Bounds on the spin states of a linear bridge between two t₂g³ ions

The cluster has eight orbitals and 10 electrons, with model parameters in eV:
- ions A and B: orbitals xz, yz and xy at ε = −10, with yz raised by 1; U = 6, J = 1
- ligand L: orbitals x and y at ε = 0; no interaction
Each atom has Σ εᵢnᵢ + U Σ nᵢ↑nᵢ↓, plus Kanamori's (U − 5J/2)nᵢnⱼ − 2J Sᵢ·Sⱼ + J(c†ᵢ↑c†ᵢ↓cⱼ↓cⱼ↑ + h.c.) for each pair of its orbitals. The hopping −t Σσ (c†ᵢσ cⱼσ + h.c.) has t = 0.9 for A(xz)–L(x), A(yz)–L(y), B(xz)–L(x) and B(yz)–L(y).

E(S) is this finite model's lowest energy with total spin S, measured from −40 eV, the rounded minimum without hopping. Which spin is lowest, and how much of the Hilbert space does a proof need?

Bounds are rounded outwards (lower ones down, upper ones up, after a tiny safety margin that can shift even round values). Unless stated otherwise, differences and percentages come from the printed numbers, and those marked ≤ are rounded up.

Write n(s) for an atom with n electrons and spin s. The atomic multiplets used below are
- A and B: 2(1) at −17 and −16; 3(3/2) at −20; 3(1/2) at −17.414 and −17; 4(1) at −16 and −15; 5(1/2) at −8
- L: 0 for any filling

Sort the states of spin S into classes by the multiplet on each atom, merging classes that differ by a symmetry of the bond pattern. If a state's parts have lengths xₖ, then ⟨H⟩ ≥ Σ fₖxₖ² − 2Σ τₖₗxₖxₗ, where fₖ is class k's atomic energy and τₖₗ, for l < k, is the norm of the hopping between two classes. So this comparison matrix's lowest eigenvalue bounds E(S) from below. H also conserves the parity of the electron count in each of {A(xz), L(x), B(xz)}, {A(yz), L(y), B(yz)}, A(xy) and B(xy), so each parity sector can have its own matrix, and E(S) is at least the least of their bounds. Numerically a lowest state lies in (even, even, odd, odd) for S = 0 and 3. There the matrix has 47 classes for S = 0 and five classes for S = 3, of which the table lists the main ones.

class | A L B | f | τ to earlier rows, S = 0 | τ to earlier rows, S = 3 | x² at the bound, S = 0 | true weight
1 | 3(3/2) 4(0) 3(3/2) | 0 | – | – | 0.846 | 0.851
2 | 4(1) 3(1/2) 3(3/2) | 4 | 1.27 to 1 | 1.27 to 1 | 0.085 | 0.084
3 | 4(1) 3(1/2) 3(3/2) | 5 | 1.27 to 1 | 1.27 to 1 | 0.055 | 0.055
4 | 4(1) 3(1/2) 3(1/2) | 6.586 | – | no such state | 0.0003 | 0.00003
5 | 4(1) 3(1/2) 3(1/2) | 7 | – | no such state | 0.0004 | 0.0001
6 | 4(1) 3(1/2) 3(1/2) | 7.586 | – | no such state | 0.0002 | 0.0001
7 | 4(1) 2(0) 4(1) | 8 | 1.47 to 2, 1.18 to 4, 1.04 to 5 | no such state | 0.003 | 0.003
8 | 4(1) 4(0) 2(1) | −16 − 16 + 40 = 8 | 1.04 to 2, 0.344 to 4, 0.735 to 5 | no such state | 0.002 | 0.001
9 | 4(1) 3(1/2) 3(1/2) | 8 | – | no such state | 0.0002 | 0.00005
10 | 4(1) 4(0) 2(1) | −15 − 17 + 40 = 8 | 1.04 to 3, 0.831 to 6, 0.735 to 9 | no such state | 0.001 | 0.0009
11 | 4(1) 2(0) 4(1) | 9 | 0.735 to 2, 0.735 to 3, 0.244 to 4, 0.520 to 5, 0.588 to 6, 0.520 to 9 | no such state | 0.002 | 0.002
12 | 4(1) 2(1) 4(1) | 9 | 0.520 to 2, 0.520 to 3, 0.344 to 4, 0.735 to 5, 0.831 to 6, 0.735 to 9 | 0.900 to 2, 0.900 to 3 | 0.001 | 0.001
13 | 4(1) 2(0) 4(1) | 10 | 1.47 to 3, 0.487 to 6, 1.04 to 9 | no such state | 0.001 | 0.001
14 | 5(1/2) 2(1) 3(3/2) | 12 | 0.900 to 2, 0.900 to 3 | 0.900 to 2, 0.900 to 3 | 0.002 | 0.001
the rest | … | … | … | … | 0.0006 | 0.0003

With their entries unrounded, the whole matrices' lowest eigenvalues are at least −0.7285 and −0.6712. Next, keep all states below a cut in f. Alone they give an upper bound. Keeping their coupling to the rest, whose own block is replaced by floors from its comparison matrix, gives a lower bound. For S = 0 the cuts keep 1, 1, 29, 282 and 768 of 1176 states. The last row is a verified diagonalization, and the others took 23 s in all.

method | E(0) | E(1) | E(2) | E(3)
classes by charge alone | ≥ −1.2731 | ≥ −1.2731 | ≥ −1.0410 | ≥ −0.7346
classes by multiplet | ≥ −0.8165 | ≥ −1.4650 | ≥ −1.2473 | ≥ −0.6984
classes by multiplet and parity | ≥ −0.7285 | ≥ −0.8695 | ≥ −0.8542 | ≥ −0.6712
cut at 1 eV | [−0.729, 0.001] | [−0.870, 0.001] | [−0.855, 0.001] | [−0.672, 0.001]
cut at 3 eV | [−0.729, 0.001] | [−0.870, 0.001] | [−0.855, 0.001] | [−0.672, 0.001]
cut at 6 eV | [−0.7285, −0.6367] | [−0.870, −0.636] | [−0.760, −0.636] | [−0.6712, −0.6367]
cut at 10 eV | [−0.7281, −0.6921] | [−0.7250, −0.6862] | [−0.6981, −0.6742] | [−0.6712, −0.6559]
cut at 16 eV | [−0.7235, −0.7200] | [−0.7149, −0.7120] | [−0.6973, −0.6958] | [−0.6712, −0.6711]
all states | [−0.72311, −0.72310] | [−0.71452, −0.71451] | [−0.69727, −0.69726] | [−0.67117, −0.67116]

For S = 0 the multiplet bound in the sector shown misses the last row's upper end by 0.0054 eV, or 0.75% of |E(0)|, which measures the gain from hopping. Making the true state's couplings between classes all negative accounts for 19% of the unrounded slack; that part is interference around loops of classes. Finer classes needn't help: for S = 1 and 2, splitting the charge classes by multiplet lowers the bound. The ground state is a singlet, and the triplet is 8.58 to 8.60 meV higher. Given its upper bound, the rows down to the cut at 16 eV already exclude the other spins shown. Comparing the bounds by multiplet and parity with each other would wrongly favour S = 1. Successive intervals from S = 0 are in the ratio 1 : 2.01 : 3.04, where a Heisenberg coupling gives 1 : 2 : 3 and pure double exchange gives equal ones.

With every hopping scaled, the bound by multiplet and parity and a numerical eigenvector give these brackets.

factor | E(0) | E(1) | E(2) | E(3) | width/|E(0)|
0.25 | [−0.04555, −0.04554] | [−0.04604, −0.04549] | [−0.04604, −0.04541] | [−0.04530, −0.04529] | ≤0.03%
0.5 | [−0.18198, −0.18189] | [−0.1901, −0.1812] | [−0.1900, −0.1800] | [−0.17813, −0.17812] | 0.049%
1.5 | [−1.668, −1.609] | [−2.411, −1.575] | [−2.173, −1.503] | [−1.39417, −1.39416] | 3.7%
2 | [−3.108, −2.819] | [−4.898, −2.735] | [−4.042, −2.553] | [−2.27146, −2.27145] | 10%